Temple–Kato bounds from the top down for a particle on the 3-sphere

(a) A particle on the unit 3-sphere has H = −∇² + V with V = −2 cos θ − (1/2) cos³θ (ħ²/2m = 1), where θ is the angle from a pole. E₀ < E₁ < … are its levels among functions of θ alone. Starting from a crude lower bound on E₂, enclose E₁ and then E₀.
(b) As in (a), with V = −2 cos θ − 2 cos³θ.

Bounds are rounded outwards (lower ones down, upper ones up), and energy variances are rounded up. Gaps and percentages come from the rounded numbers as printed.

(a) Here ∇²ψ = ψ″ + 2ψ′ cot θ, with weight sin²θ. With c = cos θ ∈ [−1, 1], V = −c³/2 − 2c.

Without V, level n is n(n + 2). Since
  V + 5/2 = −c³/2 − 2c + 5/2 = (1 − c)[(1/2)(c + 1/2)² + 19/8] ≥ 0
min–max gives E₂ ≥ 8 − 5/2 = 11/2.

Write η for a state's mean energy and σ² for its variance. For χ = −3/10 + c + 2c²/5, (H − 3)χ = −c⁵/5 − c⁴/2 − 13c³/20 + 3c/5 + 1/10. Averaging over the normalized measure, ⟨cⁿ⁺²⟩/⟨cⁿ⟩ = (n + 1)/(n + 4) and odd moments vanish, so ⟨c²⟩ = 1/4, ⟨c⁴⟩ = 1/8, ⟨c⁶⟩ = 5/64, ⟨c⁸⟩ = 7/128 and ⟨c¹⁰⟩ = 21/512. Then
  ‖χ‖² = ⟨4c⁴/25 + 4c³/5 + 19c²/25 − 3c/5 + 9/100⟩ = 1/50 + 19/100 + 9/100 = 3/10
  (χ, (H − 3)χ) = ⟨−2c⁷/25 − 2c⁶/5 − 7c⁵/10 − c⁴/2 + 87c³/200 + 16c²/25 − 2c/25 − 3/100⟩ = −1/32 − 1/16 + 4/25 − 3/100 = 29/800
  ‖(H − 3)χ‖² = ⟨c¹⁰/25 + c⁹/5 + 51c⁸/100 + 13c⁷/20 + 73c⁶/400 − 16c⁵/25 − 22c⁴/25 − 13c³/100 + 9c²/25 + 3c/25 + 1/100⟩ = 21/12800 + 357/12800 + 73/5120 − 11/100 + 9/100 + 1/100 = 173/5120
so η₁ = 3 + (29/800)/(3/10) = 749/240 and σ₁² = (173/5120)/(3/10) − (29/240)² < 0.0981. As (H − E₁)(H − 11/2) ≥ 0, E₁ ≥ 749/240 − 0.0981/(11/2 − 749/240) > 3.0796.

Now E₁ ≥ 3 serves in Temple's inequality for the lowest level. For ψ = 1 + 2c/3 + c²/6, Hψ = −c⁵/12 − c⁴/3 − 5c³/6 − 1/3. With the same moments,
  ‖ψ‖² = ⟨c⁴/36 + 2c³/9 + 7c²/9 + 4c/3 + 1⟩ = 1/288 + 7/36 + 1 = 115/96
  (ψ, Hψ) = ⟨−c⁷/72 − c⁶/9 − 4c⁵/9 − 8c⁴/9 − 5c³/6 − c²/18 − 2c/9 − 1/3⟩ = −5/576 − 1/9 − 1/72 − 1/3 = −269/576
  ‖Hψ‖² = ⟨c¹⁰/144 + c⁹/18 + c⁸/4 + 5c⁷/9 + 25c⁶/36 + c⁵/18 + 2c⁴/9 + 5c³/9 + 1/9⟩ = 7/24576 + 7/512 + 125/2304 + 1/36 + 1/9 = 15269/73728
so η = (−269/576)/(115/96) = −269/690 and σ² = (15269/73728)/(115/96) − (269/690)² < 0.0209. Thus E₀ ≥ −269/690 − 0.0209/(3 + 269/690) > −0.3961.

Since E₀ ≤ −269/690, also (H + 269/690)(H − E₁) ≥ 0, and χ gives Kato's E₁ ≤ 749/240 + 0.0981/(749/240 + 269/690) < 3.1488.

So −0.3961 ≤ E₀ ≤ −0.3898, a gap of 0.30% of the zero-point energy (2.11). Numerically (uncertified) E₀ ≈ −0.39340. On the same scale the lower bound misses it by 0.13%, and the upper by 0.17%. The interval 3.0796 ≤ E₁ ≤ 3.1488, around the numerical 3.11175, is 2.0% of the numerical spacing.

(b) With c = cos θ ∈ [−1, 1], V = −2c³ − 2c.

Without V, level n is n(n + 2). Since
  V + 4 = −2c³ − 2c + 4 = (1 − c)[2(c + 1/2)² + 7/2] ≥ 0
min–max gives E₂ ≥ 8 − 4 = 4.

For χ = −1/2 + c + 3c²/4, (H − 3)χ = −3c⁵/2 − 2c⁴ − c³/2 + 7c²/4 + c. Averaging over the normalized measure, ⟨cⁿ⁺²⟩/⟨cⁿ⟩ = (n + 1)/(n + 4) and odd moments vanish, so ⟨c²⟩ = 1/4, ⟨c⁴⟩ = 1/8, ⟨c⁶⟩ = 5/64, ⟨c⁸⟩ = 7/128 and ⟨c¹⁰⟩ = 21/512. Then
  ‖χ‖² = ⟨9c⁴/16 + 3c³/2 + c²/4 − c + 1/4⟩ = 9/128 + 1/16 + 1/4 = 49/128
  (χ, (H − 3)χ) = ⟨−9c⁷/8 − 3c⁶ − 13c⁵/8 + 29c⁴/16 + 11c³/4 + c²/8 − c/2⟩ = −15/64 + 29/128 + 1/32 = 3/128
  ‖(H − 3)χ‖² = ⟨9c¹⁰/4 + 6c⁹ + 11c⁸/2 − 13c⁷/4 − 39c⁶/4 − 23c⁵/4 + 33c⁴/16 + 7c³/2 + c²⟩ = 189/2048 + 77/256 − 195/256 + 33/128 + 1/4 = 285/2048
so η₁ = 3 + (3/128)/(49/128) = 150/49 and σ₁² = (285/2048)/(49/128) − (3/49)² < 0.36. As (H − E₁)(H − 4) ≥ 0, E₁ ≥ 150/49 − 0.36/(4 − 150/49) > 2.677.

Now E₁ ≥ 8/3 serves in Temple's inequality for the lowest level. For ψ = 1 + c + c²/2, (H + 1)ψ = −c⁵ − 2c⁴ − 3c³ + 5c²/2 + 2c. With the same moments,
  ‖ψ‖² = ⟨c⁴/4 + c³ + 2c² + 2c + 1⟩ = 1/32 + 1/2 + 1 = 49/32
  (ψ, (H + 1)ψ) = ⟨−c⁷/2 − 2c⁶ − 9c⁵/2 − 15c⁴/4 + c³/2 + 9c²/2 + 2c⟩ = −5/32 − 15/32 + 9/8 = 1/2
  ‖(H + 1)ψ‖² = ⟨c¹⁰ + 4c⁹ + 10c⁸ + 7c⁷ − 5c⁶ − 23c⁵ − 23c⁴/4 + 10c³ + 4c²⟩ = 21/512 + 35/64 − 25/64 − 23/32 + 1 = 245/512
so η = −1 + (1/2)/(49/32) = −33/49 and σ² = (245/512)/(49/32) − (16/49)² < 0.206. Thus E₀ ≥ −33/49 − 0.206/(8/3 + 33/49) > −0.736.

Since E₀ ≤ −33/49, also (H + 33/49)(H − E₁) ≥ 0, and χ gives Kato's E₁ ≤ 150/49 + 0.36/(150/49 + 33/49) < 3.158.

So −0.736 ≤ E₀ ≤ −0.673, a gap of 1.9% of the zero-point energy (3.31). Numerically (uncertified) E₀ ≈ −0.6868. On the same scale the lower bound misses it by 1.5%, and the upper by 0.42%. The interval 2.677 ≤ E₁ ≤ 3.158, around the numerical 3.0802, is 13% of the numerical spacing. Note that η₁ ≈ 3.0612 lies below E₁, so it is no upper bound.